A one-dimensional complex A₂B with contact forces

The real line holds two bosons A of mass 1 and charge −1 and one particle B of mass 5 and charge 1. H = Σpᵢ²/2mᵢ + Σgᵢⱼδ(xᵢ − xⱼ) over three pairs (ħ = 1), with the charges' products g(AA) = 1 and g(AB) = −1. Is A₂B stable, and where is the bottom E of its spectrum?

Decimal bounds, including those on the margin of stability, are rounded outwards (lower ones down, upper ones up). Percentages come from the printed bounds.

A pair of reduced mass μ has the cusp exp(−κ|x|), with κ = −μg: κ(AA) = −1 × 1/2 = −1/2 and κ(AB) = 1 × 5/6 = 5/6. So AB is bound at −½ × 5/6 × 1 = −5/12.

Hall–Post: the internal kinetic energy is the sum of the pairs' relative ones with weights (mᵢ + mⱼ)/7, and each weight divides that pair's energy. Dropping the AA repulsion leaves E ≥ −2 × (5/12)/(6/7) = −35/36 ≥ −0.9723.

Barta: E is at least the least Hψ/ψ of any positive ψ. The product ψ of the three cusps cancels every δ, and decays in each gap at the rate a = Σκ of the pairs spanning it. With vᵢ = −∂ᵢ ln ψ/mᵢ, the two orderings up to reflection have
ordering | a | v | Hψ/ψ = −Σ½mv² | probability
AAB | 1/3, 5/3 | −1/3, −4/3, 1/3 | −1/18 − 8/9 − 5/18 = −11/9 | 2/7
ABA | 1/3, 1/3 | −1/3, 0, 1/3 | −1/18 − 1/18 = −1/9 | 5/7
The least value, in AAB, proves E ≥ −11/9 ≥ −1.2223. The probabilities go as 1/Πa, halved for ABA with no separate mirror image, and averaging gives E ≤ −3/7 ≤ −0.4285.

The v need not be a gradient. Squaring ∂ᵢ + mᵢvᵢ proves E ≥ −max Σ½mv² whenever the separation speeds of two neighbours, before and after their exchange, add up to at least −2g: −2 for AA and 2 for AB. The optimum rounds to this, with v reversed and negated in mirror images.
ordering | v | Σ½mv²
AAB | −0.01, −1.01, 0.21 | 0.62035
ABA | −0.78, 0, 0.78 | 0.6084
In AAB, for instance, AA has 2 × (−1) = −2 and AB has 1.22 + 0.78 = 2 with ABA. Hence E ≥ −0.62035.

For an upper bound, let the rate in a gap depend freely on the two groups that it separates: a = 0.54 for A–AB and 1.5 for B–A₂.
ordering | probability | v | Σ½mv² | contacts Σga
AAB | 0.4186 | −0.54, −0.96, 0.3 | 0.8316 | 0.54 − 1.5 = −0.96
ABA | 0.5814 | −0.54, 0, 0.54 | 0.2916 | −0.54 − 0.54 = −1.08
The unrounded entries give E ≤ −0.5121, and sums of 3, 8 and 24 such functions, with identical particles told apart and then symmetrized, give −0.5339, −0.5396 and −0.5405 (0.43 s).

Against E ≤ −0.5405, relative gaps are 80% for Hall–Post, 126% for Barta and 14% for the unrounded v, whose bound is −0.6156 (5 ms). Dropping the AA repulsion lowers that to −0.840. Uncertified, the optimum's multipliers (and the trial state) give probability 0.394 (0.526) to ABA and 0.606 (0.474) to AAB, while ⟨δ⟩ is 0.01 (0.18) for AA and 0.62 (0.63) for AB.

Thresholds are −5/12 for A + AB and 0 for B + A₂. So A₂B is stable, by at least 0.1238 and at most 0.1990, against A + AB.